Delsarte–Yudin and Cohn–Woo three-point bounds for 73 particles on the sphere S¹² with the logarithmic repulsion −ln r

N = 73 classical particles lie on the unit sphere in ℝ¹³, and r is the chord between two. The energy E sums −ln r over all 2628 pairs, and E₀ is its minimum.

Bounds are rounded outwards (lower ones down, upper ones up). The percentages that pairs and triples leave or close come from the printed bounds.

With t = x·y = 1 − r²/2, a pair has f(t) = −½ ln(2 − 2t). The zonal polynomials of S¹² are P₁ = t, P₂ = (13t² − 1)/12, P₃ = (5t³ − t)/4, P₄ = (85t⁴ − 30t² + 1)/56, … By the addition theorem, each structure factor S_k = 1 + (2/73) Σ_pairs P_k(t) is a sum of squares. For h = Σ c_k P_k,
E = 2664.5 c₀ − 36.5 h(1) + Σ_pairs (f − h) + 36.5 Σ_(k≥1) c_k S_k,
so E₀ ≥ 2664.5 c₀ − 36.5 h(1) if h ≤ f and c₁, c₂, … ≥ 0.

Where should h touch f? The uniform moments are ⟨t^j⟩ = 0, 1/13, 0, 1/65, … If S₁ to S_m vanished, a particle's 72 partners would have Σ t^j = 73⟨t^j⟩ − 1 = −1, 60/13, −1, 8/65, … up to j = m. Rule m, the Gauss or Radau quadrature for these sums, puts w partners at each root t of a polynomial. As f's derivatives are nonnegative, its Hermite interpolant there is an h ≤ f. Each has c_k ≥ 0, and proves E₀ ≥ 36.5 Σ w f. The last column is the rule's own 1 + Σ w P_(m+1)(t), which no real configuration can make negative. All entries are calculated from the unrounded t and w.
m | polynomial | t (w) | f(t) | lower bound | S_(m+1)
1 | 72t + 1 | −0.014 (72) | −0.3535 | −929.0 | −5.0
2 | (t + 1)(923t − 47) | −1 (4.44), 0.051 (67.56) | −0.6931, −0.3204 | −902.6 | −4.3
3 | 767t² + 156t − 47 | −0.369 (24.19), 0.166 (47.81) | −0.5037, −0.2559 | −891.235 | 0.55
At m = 4 the rule needs w = −0.79 at t = −1. Rule 3 has S₅ = 1.6, S₆ = 1.2, S₇ = 0.72, S₈ = 0.95, S₉ = 1.1, and nothing negative up to k = 16, so by duality those degrees add nothing.

For an explicit h of degree 3, round the nodes to −0.35, −0.35, 0.15, 0.15 (doubled where h is tangent). Calculated unrounded and shown to 6 decimals, f's divided differences are
order 0: −0.496626, −0.496626, −0.265314, −0.265314
order 1: 0.37037, 0.462624, 0.588235
order 2: 0.184506, 0.251224
order 3: 0.133434
h = −0.496626 + 0.37037(t + 0.35) + 0.184506(t + 0.35)² + 0.133434(t + 0.35)²(t − 0.15)
= −0.346846 + 0.50186t + 0.257895t² + 0.133434t³
= −0.327008 + 0.528547 P₁ + 0.238057 P₂ + 0.106748 P₃.
Here f − h = (t + 0.35)²(t − 0.15)² f⁽⁴⁾(ξ)/24 ≥ 0, h(1) = 0.546344 and E₀ ≥ −891.26.

Could real particles follow rule 3? Call its shells A, B. The polynomials ℓ_a = Σ ℓ_ak P_k that are 1 on shell a and 0 on the others are 0.31 − 1.8683 P₁, 0.69 + 1.8683 P₁. Sums of their products would be uniform averages, so a pair in shell c, at t, would carry 73 Σ ℓ_ak ℓ_bk P_k(t)/n_k − ℓ_a(1)δ_bc − ℓ_b(1)δ_ac triangles with the other sides a and b, where n_k = 1, 13 counts harmonics. The table uses the unrounded t and ℓ.
ab on c | Gram determinant | count
AA on A | 0.49 | 2.893
AB on A | 0.745 | 20.295
BB on A | 0.788 | 27.516
AA on B | 0.745 | 10.268
AB on B | 0.788 | 13.921
BB on B | 0.927 | 32.891
The counts aren't all integers. About one particle, each of its B partners would see others at azimuthal cosines −0.408 (×13.921), 0.142 (×32.891), so (from the unrounded values) their structure factors on S¹¹ would start 0, 0, 0.19, 0.85, 1.53, 1.04.

For three distinct particles x, y, z let u = x·y, v = x·z, p = y·z − uv and q = (1 − u²)(1 − v²). The zonal polynomials of the azimuths about x become Q₀ = 1, Q₁ = p, Q₂ = (12p² − q)/11, Q₃ = (14p³ − 3pq)/11, Q₄ = (224p⁴ − 84p²q + 3q²)/143, Q₅ = (288p⁵ − 160p³q + 15pq²)/143, … Averaged over triples, M_k[i, j] = 71⟨u^i v^j Q_k⟩ + ⟨u^(i+j) (1 − u²)^k⟩ is positive semidefinite, by the same addition theorem, and the Gram determinant requires q ≥ p². A semidefinite program adds this up to total degree D, and interval arithmetic verifies its bound.
D | moments | nearest shells t (w) with w > 0.06, uncertified | lower bound | seconds
6 | 22 | −0.37 (24.2), 0.17 (47.8) | no gain | 0.1
8 | 40 | −0.37 (24.2), 0.17 (47.8) | no gain | 0.4
10 | 66 | −0.37 (24.2), 0.17 (47.8) | no gain | 0.7
12 | 101 | −0.37 (24.2), 0.17 (47.8) | no gain | 1.4

The best of 721 numerical descents has, numerically, 43 kinds of site, with t from −0.569 to 0.336. Its verified energy gives −891.235 ≤ E₀ ≤ −890.849. Random positions average −853.77, so the correlation energy (the amount that the upper bound saves) is 37.08. Pairs alone leave 1.0% of the correlation energy. Triples close 0% of that at D = 6, 0% at D = 8, 0% at D = 10 and 0% at D = 12, leaving 1.0%.